XY network of six spins with a staggered mode

With Pauli matrices X, Y, Z, and no cut-off on the quanta, whose energy is the unit,
H = h + a†a + gV(a + a†), g = 0.2,
h = 0.25(X₁X₂ + Y₁Y₂ + X₁X₆ + Y₁Y₆ + X₂X₃ + Y₂Y₃ + X₂X₄ + Y₂Y₄ + X₂X₅ + Y₂Y₅ + X₂X₆ + Y₂Y₆ + X₃X₄ + Y₃Y₄ + X₃X₅ + Y₃Y₅ + X₄X₅ + Y₄Y₅),
V = X₁ − X₂ + X₃ + X₄ + X₅ − X₆.
Enclose the lowest energy E.

Bounds, which may include a small safety margin, are rounded outwards (lower ones down, upper ones up). Gaps come from the printed numbers.

h has the lowest level −1.500. With |A|² = A†A, dropping |a + gV|² leaves h − 0.04V² ≥ −1.988, where
V² = 6 − 2(X₁X₂ − X₁X₃ − X₁X₄ − X₁X₅ + X₁X₆ + X₂X₃ + X₂X₄ + X₂X₅ − X₂X₆ − X₃X₄ − X₃X₅ + X₃X₆ − X₄X₅ + X₄X₆ + X₅X₆).
The bound ignores the commutators
C = [h, V] = 0.5i(Y₁Z₂ − Z₁Y₂ + Y₁Z₆ − Z₁Y₆ − Y₂Z₃ + Z₂Y₃ − Y₂Z₄ + Z₂Y₄ − Y₂Z₅ + Z₂Y₅ + Y₂Z₆ + Z₂Y₆ − Y₃Z₄ − Z₃Y₄ − Y₃Z₅ − Z₃Y₅ − Y₄Z₅ − Z₄Y₅),
D = [V, C] = −2(Y₁Y₂ + Z₁Z₂ + Y₁Y₆ + Z₁Z₆ + Y₂Y₃ + Z₂Z₃ + Y₂Y₄ + Z₂Z₄ + Y₂Y₅ + Z₂Z₅ + Y₂Y₆ − Z₂Z₆ + Y₃Y₄ − Z₃Z₄ + Y₃Y₅ − Z₃Z₅ + Y₄Y₅ − Z₄Z₅),
C†C = 4.5 − 0.5(X₁X₂ − Y₁Y₂ + Z₁Z₂ − Y₁Y₃ − Z₁Z₃ − Y₁Y₄ − Z₁Z₄ − Y₁Y₅ − Z₁Z₅ + X₁X₆ − Y₁Y₆ + Z₁Z₆ + X₂X₃ + X₂X₄ + X₂X₅ − X₂X₆ − Y₂Y₆ − Z₂Z₆ − X₃X₄ − X₃X₅ − Y₃Y₆ + Z₃Z₆ − X₄X₅ − Y₄Y₆ + Z₄Z₆ − Y₅Y₆ + Z₅Z₆) + Y₂Y₃ − Z₂Z₃ + Y₂Y₄ − Z₂Z₄ + Y₂Y₅ − Z₂Z₅ + Y₃Y₄ + Z₃Z₄ + Y₃Y₅ + Z₃Z₅ + Y₄Y₅ + Z₄Z₅ − 0.5(Y₁Z₂Y₃Z₄ + Y₁Z₂Z₃Y₄ − Z₁Y₂Y₃Z₄ − Z₁Y₂Z₃Y₄ + Y₁Z₂Y₃Z₅ + Y₁Z₂Z₃Y₅ − Z₁Y₂Y₃Z₅ − Z₁Y₂Z₃Y₅ + Y₁Y₂Z₃Z₆ − Y₁Z₂Y₃Z₆ − Z₁Y₂Z₃Y₆ + Z₁Z₂Y₃Y₆ + Y₁Z₂Y₄Z₅ + Y₁Z₂Z₄Y₅ − Z₁Y₂Y₄Z₅ − Z₁Y₂Z₄Y₅ + Y₁Y₂Z₄Z₆ − Y₁Z₂Y₄Z₆ − Z₁Y₂Z₄Y₆ + Z₁Z₂Y₄Y₆ + Y₁Y₂Z₅Z₆ − Y₁Z₂Y₅Z₆ − Z₁Y₂Z₅Y₆ + Z₁Z₂Y₅Y₆ + Y₁Y₃Z₄Z₆ + Y₁Z₃Y₄Z₆ − Z₁Y₃Z₄Y₆ − Z₁Z₃Y₄Y₆ + Y₁Y₃Z₅Z₆ + Y₁Z₃Y₅Z₆ − Z₁Y₃Z₅Y₆ − Z₁Z₃Y₅Y₆ + Y₁Y₄Z₅Z₆ + Y₁Z₄Y₅Z₆ − Z₁Y₄Z₅Y₆ − Z₁Z₄Y₅Y₆ + Y₂Y₃Z₄Z₆ + Y₂Z₃Y₄Z₆ + Z₂Y₃Z₄Y₆ + Z₂Z₃Y₄Y₆ + Y₂Y₃Z₅Z₆ + Y₂Z₃Y₅Z₆ + Z₂Y₃Z₅Y₆ + Z₂Z₃Y₅Y₆ + Y₂Y₄Z₅Z₆ + Y₂Z₄Y₅Z₆ + Z₂Y₄Z₅Y₆ + Z₂Z₄Y₅Y₆) + Y₂Y₃Z₄Z₅ + Y₂Z₃Y₄Z₅ + Y₂Z₃Z₄Y₅ − Z₂Y₃Y₄Z₅ − Z₂Y₃Z₄Y₅ − Z₂Z₃Y₄Y₅.

Eigenstates have ⟨[H, Va]⟩ = ⟨(C − V)a − gV²⟩ = 0. Adding cg times this and its adjoint turns the square into |a + g(1 − c)V − gcC|², and leaves h − g²[(1 + c²)V² − c(1 − c)D + c²C†C]. Its lowest level, a lower bound on E for any c, is at least −1.978 at c = 0.03, −1.973 at 0.05, −1.968 at 0.1, −1.973 at 0.15 and −1.987 at 0.2 (near the best of eleven values tried, 20 ms in all). For c = 0.1 the operator is
h − 0.0404V² + 0.0036D − 0.0004C†C.

The adiabatic bound works with the coordinate q = (a + a†)/2 instead. The zero-point energy of an oscillator of frequency κ gives a†a ≥ (1 − κ²)q² − (1 − κ)/2, and what is left can be minimized at each q. The lowest level of h + 0.4qV is concave in q, so it lies above its chords, and its slope is at most 2.4 in size. At q = 0, ±0.2, …, ±1.4 it is at least −1.501, −1.612, −1.844, −2.118, −2.409, −2.857, −3.314, −3.776. With κ = 0.2 the worst piece is −0.572 − 2.285q + 0.96q² − 0.4, at q ≈ 1.190, so E ≥ −2.332. A finer and wider grid gives −2.331 at κ = 0.2, and a coherent state at q = 1.15 gives E ≤ −1.876.

Ritz gives −1.729 with 1 quantum, −1.812 with 2, −1.870 with 4 and −1.899958 with 8. From below, E ≥ x if every 64×64 pivot Fₙ = h + n − x − (n + 1)g²VFₙ₊₁⁻¹V is positive, where a completed square shows Fₙ ≥ n/2 for large n. With that and Ritz at 18 quanta, E is in [−1.9000346, −1.9000345] (70 ms). Relative to the shift from h's level (≈ 0.400) the gaps are 22% (square), 17% (commutator) and 108% (adiabatic).

uncertified means | h | V² | D | C†C
lowest level at c = 0 | −0.75 | 30.85 | 9.88 | 4.82
at c = 0.1 | −0.73 | 31.48 | 9.25 | 4.98
Ritz state, with ⟨a†a⟩ ≈ 1.2 | −0.60 | 32.95 | 6.86 | 8.22

As g varies, with the lower bounds on the left:
g | square | commutator (c) | adiabatic (κ) | E | coherent state
0.05 | −1.521 | −1.519 (0.2) | −1.552 (0.9) | [−1.515, −1.514] | −1.499
0.1 | −1.588 | −1.580 (0.2) | −1.687 (0.7) | [−1.563, −1.562] | −1.499
0.15 | −1.716 | −1.701 (0.2) | −1.895 (0.5) | [−1.662, −1.661] | −1.561
0.2 | −1.988 | −1.968 (0.1) | −2.331 (0.2) | [−1.901, −1.900] | −1.876
0.3 | −3.650 | −3.637 (0.05) | −4.075 (0.1) | [−3.598, −3.597] | −3.591
0.4 | −6.107 | −6.099 (0.03) | −6.563 (0.05) | [−6.076, −6.075] | −6.073